The best order of 9 unequal ions in a linear harmonic trap

9 classical particles move on the x axis: 5 of kind A (charge q = 1, trap energy 0.5x²), 1 of kind B (charge q = 2, trap energy 0.5x²) and 3 of kind C (charge q = 4, trap energy 0.5x²). A pair at distance r adds qq′/r. Find the order in the ground state, and enclose its energy E₀.

Bounds, including the cost of other orders, are rounded outwards (lower ones down, upper ones up), and the closest rival's energy down and its slack up. Percentages come from the printed bounds.

Clusters first. Write each trap energy as kx²/2. The k total 9, so Lagrange's identity bounds the trap energy below by Σ_pairs kk′r²/18, and each pair can be minimized alone.
pair | number | energy | best r | minimum
AA | 10 | (1/18)r² + 1/r | 2.08 | 0.7211
AB | 5 | (1/18)r² + 2/r | 2.621 | 1.1447
AC | 15 | (1/18)r² + 4/r | 3.302 | 1.8171
BC | 3 | (1/18)r² + 8/r | 4.16 | 2.8845
CC | 3 | (1/18)r² + 16/r | 5.241 | 4.5789
So E₀ ≥ 62.58. The sum of a triple's three such pair energies has the minimum (certified as below) AAA 2.414 (×10), AAB 3.263 (×10), AAC 4.610 (×30), BAC 6.028 (×15), CAC 8.320 (×15), CBC 10.903 (×3), CCC 15.326 (×1). Each pair lies in 7 triples, and dividing the total by 7 gives E₀ ≥ 65.47. The 126 clusters of 4, divided by 21, give 68.26. The 126 clusters of 5, divided by 35, give 70.94.

In a fixed order each pair energy is convex in x′ − x, so it lies above its tangent at trial positions, a constant force qq′/r². The particles then decouple. With G the net force on one from the others, minimizing kx²/2 − Gx gives E ≥ E_trial − Σ (kx − G)²/(2k) for that whole order. Take CBAAAAACC at −4.18, −2.27, −1.33, −0.71, −0.11, 0.48, 1.12, 2.39, 4.61. For each later particle, a row gives the distance, the pair energy and the force on that particle.
C₁ | 1.91, 4.188, 2.193 | 2.85, 1.404, 0.492 | 3.47, 1.153, 0.332 | 4.07, 0.983, 0.241 | 4.66, 0.858, 0.184 | 5.3, 0.755, 0.142 | 6.57, 2.435, 0.371 | 8.79, 1.82, 0.207
B₂ | 0.94, 2.128, 2.263 | 1.56, 1.282, 0.822 | 2.16, 0.926, 0.429 | 2.75, 0.727, 0.264 | 3.39, 0.59, 0.174 | 4.66, 1.717, 0.368 | 6.88, 1.163, 0.169
A₃ | 0.62, 1.613, 2.601 | 1.22, 0.82, 0.672 | 1.81, 0.552, 0.305 | 2.45, 0.408, 0.167 | 3.72, 1.075, 0.289 | 5.94, 0.673, 0.113
A₄ | 0.6, 1.667, 2.778 | 1.19, 0.84, 0.706 | 1.83, 0.546, 0.299 | 3.1, 1.29, 0.416 | 5.32, 0.752, 0.141
A₅ | 0.59, 1.695, 2.873 | 1.23, 0.813, 0.661 | 2.5, 1.6, 0.64 | 4.72, 0.847, 0.18
A₆ | 0.64, 1.563, 2.441 | 1.91, 2.094, 1.096 | 4.13, 0.969, 0.235
A₇ | 1.27, 3.15, 2.48 | 3.49, 1.146, 0.328
C₈ | 2.22, 7.207, 3.246
particle | G | kx | slack
C₁ | −4.162 | −4.18 | 0.00016
B₂ | −2.296 | −2.27 | 0.00034
A₃ | −1.392 | −1.33 | 0.0019
A₄ | −0.585 | −0.71 | 0.0078
A₅ | −0.234 | −0.11 | 0.0077
A₆ | 0.56 | 0.48 | 0.0032
A₇ | 1.076 | 1.12 | 0.00097
C₈ | 2.414 | 2.39 | 0.00029
C₉ | 4.619 | 4.61 | 4.1×10⁻⁵
The rows' pair energies sum to 13.596 + 8.533 + 5.141 + 5.095 + 4.955 + 4.626 + 4.296 + 7.207, and the trap adds 26.680. The minimum for CBAAAAACC is therefore in [80.106, 80.130].

trial for CBAAAAACC | lower | upper | gap/E₀
equal spacing 1.1 from −4.4, matched to the equilibrium | −84 | 94 | 222%
equilibrium rounded to 0.1 | 79.66 | 80.16 | 0.62%
equilibrium rounded to 0.01 | 80.106 | 80.130 | 0.030%
equilibrium rounded to 0.001 | 80.12845 | 80.12870 | 0.00031%
Measured from the final upper bound, the cluster bounds leave 22%, 18%, 15% and 11%.

The closest rival, CABAAAACC, taken at −4.08, −2.37, −1.51, −0.68, −0.08, 0.51, 1.15, 2.42, 4.64, has the unbalanced forces −0.02, 0.036, 0.042, −0.061, −0.077, 0.097, −0.048, 0.037, −0.006, so it can't go below its energy less its slack, 81.008 − 0.014 = 80.994. Certifying all 252 orders (up to reflection) at their equilibria, in interval arithmetic, took 0.6 s. The table has the lowest 14 and the highest two.
rank | order | spacings | E, at least
1 | CBAAAAACC | 1.90, 0.94, 0.63, 0.59, 0.60, 0.64, 1.27, 2.22 | 80.12868
2 | CABAAAACC | 1.72, 0.86, 0.82, 0.60, 0.60, 0.64, 1.27, 2.22 | 81.007
3 | CAABAAACC | 1.72, 0.69, 0.78, 0.78, 0.60, 0.64, 1.28, 2.21 | 81.53
4 | CAAAAABCC | 1.72, 0.69, 0.61, 0.59, 0.59, 0.82, 1.49, 2.19 | 81.53
5 | CAAAABACC | 1.72, 0.69, 0.61, 0.59, 0.77, 0.81, 1.29, 2.20 | 81.77
6 | CAAABAACC | 1.72, 0.69, 0.62, 0.76, 0.77, 0.64, 1.28, 2.21 | 81.77
7 | CACAAAABC | 1.75, 1.10, 1.11, 0.61, 0.60, 0.63, 0.94, 1.90 | 82.31
8 | CAAAAACBC | 1.72, 0.69, 0.61, 0.59, 0.60, 1.09, 1.41, 1.88 | 82.90
9 | BCAAAAACC | 1.58, 1.28, 0.64, 0.60, 0.60, 0.64, 1.28, 2.22 | 83.23
10 | CABAAACAC | 1.72, 0.85, 0.82, 0.60, 0.61, 1.11, 1.10, 1.75 | 83.23
11 | CAACAAABC | 1.73, 0.70, 1.02, 1.04, 0.61, 0.63, 0.94, 1.90 | 83.56
12 | CAABAACAC | 1.71, 0.69, 0.77, 0.78, 0.62, 1.12, 1.09, 1.75 | 83.80
13 | CAAAACABC | 1.72, 0.69, 0.61, 0.60, 1.03, 1.05, 0.96, 1.88 | 83.82
14 | CAAACAABC | 1.72, 0.69, 0.63, 1.00, 1.02, 0.64, 0.94, 1.89 | 84.04
251 | AAABCCCAA | 0.71, 0.60, 0.70, 1.17, 1.57, 1.59, 0.93, 0.70 | 105.96
252 | AAACCCBAA | 0.71, 0.61, 0.91, 1.55, 1.56, 1.19, 0.73, 0.70 | 106.92
The first equilibrium's energy is at most 80.12869. So 80.12868 ≤ E₀ ≤ 80.12869, and the ground state is CBAAAAACC. Any inequivalent order costs at least 0.87 more, about 1.1% of E₀.